Pairing of 39 active spin-½ fermions in momentum shells of a periodic cube: quasi-spin bounds

The model keeps six levels at ε = 0, 1, 2, 3, 4, 5 (in model units), with room for 1, 6, 12, 8, 6, 24 time-reversed pairs. Of the 39 spin-½ fermions, one in level 5 stays unpaired (seniority 1), and its fixed energy 4 is left out. With p_j pairs in level j, and S₊ = Σ S_j₊ creating a pair in any state,
H = 2 p₂ + 4 p₃ + 6 p₄ + 8 p₅ + 10 p₆ − G S₊S₋, G = 0.25.
Bound the lowest energy E in this sector.

Bounds are rounded outwards (lower ones down, upper ones up), and the terms that go into them to the safe side. Gaps come from the printed numbers, unless stated otherwise.

Blocking leaves Ω = 1, 6, 12, 8, 5, 24 places for 19 pairs. The levels are quasi-spins 1/2, 3, 6, 4, 5/2, 12, with S_j₊S_j₋ = p_j(Ω_j − p_j + 1). The Fermi sea p = (1, 6, 12, 0, 0, 0) gives E ≤ 60 − 0.25·(1·1 + 6·1 + 12·1) = 55.25. The total quasi-spin is ≤ 28, so its Casimir gives S₊S₋ ≤ 19·38 = 722 and E ≥ 60 − 0.25·722 = −120.5. The state φ that attains 722 fills each level to 19/56, and has energy (19/56)·388 − 180.5 ≤ −48.8.

Schur complement. The state φ draws 19 of 56 places without replacement, so its energy variance is (19·37/55)·[3224/56 − (388/56)²] ≤ 122.28. Orthogonal to φ the quasi-spin is ≤ 27, so S₊S₋ ≤ 18·37 and H ≥ 60 − 0.25·666 = −106.5. With φ's energy rounded down, the lower root of (−48.86 − E)(−106.5 − E) = 122.28 gives E ≥ −108.6.

Pair vibrations (RPA). Close the lowest three levels, with 19 pairs and energy 60. Let b = S_j₋/√Ω_j above and S_j₊/√Ω_j below. Then b†b is at most the number of excitations and [b, b†] ≤ 1, so Bogoliubov's sum of squares for true bosons, if stable, still bounds H from below. Give the bosons the coupling 0.035, and bound the other 0.215 of G by the Casimir. The modes solve
1/z + 6/(z − 2) + 12/(z − 4) + 8/(6 − z) + 5/(8 − z) + 24/(10 − z) = 1/0.035.
At z = 5.05 the left side is at most 0.199 + 1.968 + 11.429 + 8.422 + 1.695 + 4.849 < 1/0.035, so this chemical potential is stable, and the roots below that are ≤ 0.04, 2.21 and 5.05. Their shifts from the closed levels give the zero-point energy, so E ≥ 60 − (0.04 − 0) − (2.21 − 2) − (5.05 − 4) − 0.215·722 ≥ −96.6.

Two-level pieces. Write H as a sum of five pieces, each with one step of the spectrum and a share of G, so that E is at least the sum of their minima. With q pairs above level k, a piece is tridiagonal in q, for two quasi-spins that Perron–Frobenius makes maximal.
k | piece | quasi-spins | q | lowest ≥
1 | 2 q − 0.0025 S₊S₋ | 1/2, 55/2 | 18 to 19 | 34.28
2 | 2 q − 0.0475 S₊S₋ | 7/2, 49/2 | 12 to 19 | −3.39
3 | 2 q − 0.0675 S₊S₋ | 19/2, 37/2 | 0 to 19 | −26.81
4 | 2 q − 0.0675 S₊S₋ | 27/2, 29/2 | 0 to 19 | −32.43
5 | 2 q − 0.065 S₊S₋ | 16, 12 | 0 to 19 | −33.96
Piece 1 has diagonal (34.2875, 36.2425) and off-diagonal −0.0025·(√703). Shifted by −34.28, its pivots are 0.00750, 1.4 > 0.
Piece 2 has diagonal (2.0075, 2.5825, 3.3475, 4.3025, 5.4475, 6.7825, 8.3075, 10.0225) and off-diagonal −0.0475·(√3367, √6048, √7875, √8704, √8415, √6912, √4123). Shifted by 3.39, its pivots are 5.40, 4.57, 3.75, 2.95, 2.19, 1.48, 1.19, 5.6 > 0.
Summing all five, E ≥ −62.31.

Barta. No off-diagonal element of H is positive, so E is at least the least local energy Hψ/ψ of any ψ > 0. With the amplitude Π x_j^p_j on each placement of the 19 pairs, Hψ/ψ = Σ 2ε_j p_j − G[19 + (Σ p_j/x_j)(Σ (Ω_j − p_j) x_j)]. For x = 1, 0.913, 0.772, 0.649, 0.569, 0.506, the five lowest of the 7,225 fillings p and the highest are
(0, 0, 0, 0, 0, 19): 190 − 0.25·(19 + 37.55·26.309) ≥ −61.73
(0, 0, 0, 0, 1, 18): 188 − 0.25·(19 + 37.331·26.246) ≥ −61.70
(0, 0, 0, 0, 2, 17): 186 − 0.25·(19 + 37.112·26.183) ≥ −61.68
(0, 0, 0, 0, 3, 16): 184 − 0.25·(19 + 36.893·26.12) ≥ −61.67
(0, 0, 0, 0, 5, 14): 180 − 0.25·(19 + 36.456·25.994) ≥ −61.66
(0, 6, 2, 0, 0, 11): 130 − 0.25·(19 + 30.902·23.335) ≥ −55.03
So E ≥ −61.73.

The projected BCS state (S₁₊ + 0.86 S₂₊ + 0.74 S₃₊ + 0.63 S₄₊ + 0.55 S₅₊ + 0.48 S₆₊)¹⁹|blocked⟩/19! has a squared norm of about 4978315, the t¹⁹ coefficient of (1 + t) (1 + 0.7396 t)⁶ (1 + 0.5476 t)¹² (1 + 0.3969 t)⁸ (1 + 0.3025 t)⁵ (1 + 0.2304 t)²⁴. It has ⟨p⟩ ≈ 0.587, 3.07, 5.22, 2.85, 1.48, 5.80 and, from unrounded values, Σ 2ε_j⟨p_j⟩ ≤ 113.9208 and ⟨S₊S₋⟩ ≥ 686.6649, so E ≤ 113.9208 − 0.25·686.6649 ≤ −57.745. Barta's least and greatest local energies Hψ/ψ for a converged ψ > 0 (7,225 components, 0.3 s) give −57.750 ≤ E ≤ −57.749, with ⟨p⟩ ≈ 0.590, 3.07, 5.21, 2.88, 1.47, 5.78. That upper bound is a gain of 112.999 on the sea, of which this projected state misses 0.0035%.

The column G = 0.25 gives the gap from each lower bound above to −57.749, as a share of that gain. The other two use their own gains, and retuned, unrounded bounds.
method | G = 0.0625 | G = 0.25 | G = 1 | time
Casimir | 782% | 56% | 11% | <1 ms
Schur | 747% | 45% | 3.0% | <1 ms
bosons | 301% | 34% | 7.2% | 0.2 s
two-level pieces | 132% | 4.0% | 0.20% | 0.2 s
Barta | 122% | 3.5% | 0.15% | 0.1 s